Ranking 4 shapes of H₆⁵⁺

Shape I: Sites 1–6 are fixed in the xy plane at (0,1), (1,0), (2,1), (4,1), (5,0) and (6,1), with x in units of 1.4 and y in units of 1.4√3.
Shape II: Sites 1–6 are fixed in the xy plane at (0,3), (1,2), (2,1), (3,0), (4,1) and (6,1), with x in units of 1.4 and y in units of 1.4√3.
Shape III: Sites 1–6 are fixed in the xy plane at (0,1), (1,0), (3,0), (3,2), (4,1) and (6,1), with x in units of 1.4 and y in units of 1.4√3.
Shape IV: Sites 1–6 are fixed in the xy plane at (0,0), (0,2), (1,1), (2,0), (3,1) and (5,1), with x in units of 1.4 and y in units of 1.4√3.
Each site holds a proton. An electron in ℝ³ has H = −½Δ − Σ Zᵢ/rᵢ in atomic units, Zᵢ being the 6 charges and rᵢ its distances to them. How do I, II, III and IV rank by the ground energy E, and by E + U with the nuclear repulsion U?

Bounds are rounded outwards (lower ones down, upper ones up). Differences and the percentage come from the printed bounds.

First, each one's point group, its repulsion, and the upper bound from an atomic orbital exp(−Zᵢrᵢ) on the best site:
I (C₂v): U = 7/2.8 + 2/√23.52 + 3/5.6 + 2/√54.88 + 1/8.4 is in [3.83712, 3.83713]. Site 3 feels the potential 3/2.8 + 1/4.85 + 1/5.6 ≈ 1.46, and gives E ≤ −1.94.
II (Cs): U = 6/2.8 + 2/√23.52 + 3/5.6 + 2/√54.88 + 1/8.4 + 1/√94.08 is in [3.58308, 3.58309]. Site 3 feels the potential 3/2.8 + 2/5.6 ≈ 1.43, and gives E ≤ −1.91.
III (Cs): U = 5/2.8 + 6/√23.52 + 2/5.6 + 1/√54.88 + 1/8.4 is in [3.63407, 3.63408]. Site 5 feels the potential 3/2.8 + 1/4.85 + 1/5.6 ≈ 1.46, and gives E ≤ −1.94.
IV (Cs): U = 7/2.8 + 4/√23.52 + 2/5.6 + 2/√54.88 is in [3.95190, 3.95191]. Site 3 feels the potential 4/2.8 + 1/5.6 ≈ 1.61, and gives E ≤ −2.08.

By Lieb's monotonicity theorem, E can't fall if none of the 15 distances shrinks.
E(IV) ≤ E(II): sending IV's sites 1–6 to II's 4, 6, 5, 3, 2, 1 stretches R₁₅ from 4.85 to 5.6, R₁₆ from 7.41 to 8.4, R₂₅ from 4.85 to 7.41, R₂₆ from 7.41 to 9.70, R₃₅ from 2.8 to 4.85, R₃₆ from 5.6 to 7.41 and 1 more.

Write E = −k²/2. Relative to −½Δ + k²/2, each k/rᵢ has the eigenvalue 1/n on the nth shell of Sturmians (hydrogen orbitals with exponent k) about its site. Raising these to 1/(N+1) past shell N can only strengthen the attraction, and dropping them only weaken it, so finite matrices enclose E (Birman–Schwinger). The table has these enclosures, and how many of the 6 pairs they order.
N | I | II | III | IV | by E | by E+U | time
2 | [−3.58, −1.14] | [−3.58, −1.13] | [−3.58, −1.06] | [−3.59, −1.22] | 0 | 0 | 70 ms
4 | [−2.31, −1.66] | [−2.31, −1.63] | [−2.25, −1.61] | [−2.38, −1.84] | 0 | 0 | 80 ms
6 | [−2.11, −1.92] | [−2.11, −1.86] | [−2.06, −1.89] | [−2.24, −2.09] | 1 | 1 | 0.2 s
8 | [−2.072, −2.012] | [−2.058, −1.973] | [−2.026, −1.975] | [−2.216, −2.175] | 3 | 4 | 0.7 s
10 | [−2.062, −2.036] | [−2.046, −2.013] | [−2.016, −1.991] | [−2.209, −2.189] | 4 | 6 | 3.0 s

N = 10 leaves open I/II, II/III in E. The ground state is invariant under its point group, and the same shells give a floor ρ under the second invariant level. So an invariant Gaussian trial function with variance σ² has Temple's E ≥ ⟨H⟩ − σ²/(ρ − ⟨H⟩).
I: 246 functions (9.3 s) give E ≤ ⟨H⟩ ≤ −2.052608 and σ² ≤ 4.98×10⁻⁵; with ρ = −1.73, E(I) ≥ −2.052608 − 4.98×10⁻⁵/0.322608 ≥ −2.05277.
II: 492 functions (17 s) give E ≤ ⟨H⟩ ≤ −2.034784 and σ² ≤ 5.53×10⁻⁵; with ρ = −1.83, E(II) ≥ −2.034784 − 5.53×10⁻⁵/0.204784 ≥ −2.03506.
III: 492 functions (17 s) give E ≤ ⟨H⟩ ≤ −2.007097 and σ² ≤ 4.03×10⁻⁵; with ρ = −1.85, E(III) ≥ −2.007097 − 4.03×10⁻⁵/0.157097 ≥ −2.00736.

With the best bounds above, the differences in E are I − IV in [0.136, 0.157], II − I in [0.01754, 0.01799] and III − II in [0.02742, 0.02797]. So IV < I < II < III. The widest enclosure is 11% of the least difference between IV and III, 0.18164. Despite a smaller U, II binds the electron better than III. The single orbitals wrongly put III below II. The differences in E + U are III − II in [0.07840, 0.07897], IV − III in [0.115, 0.137] and I − IV in [0.021, 0.042]. So II < III < IV < I. IV beats I although its nuclei repel more.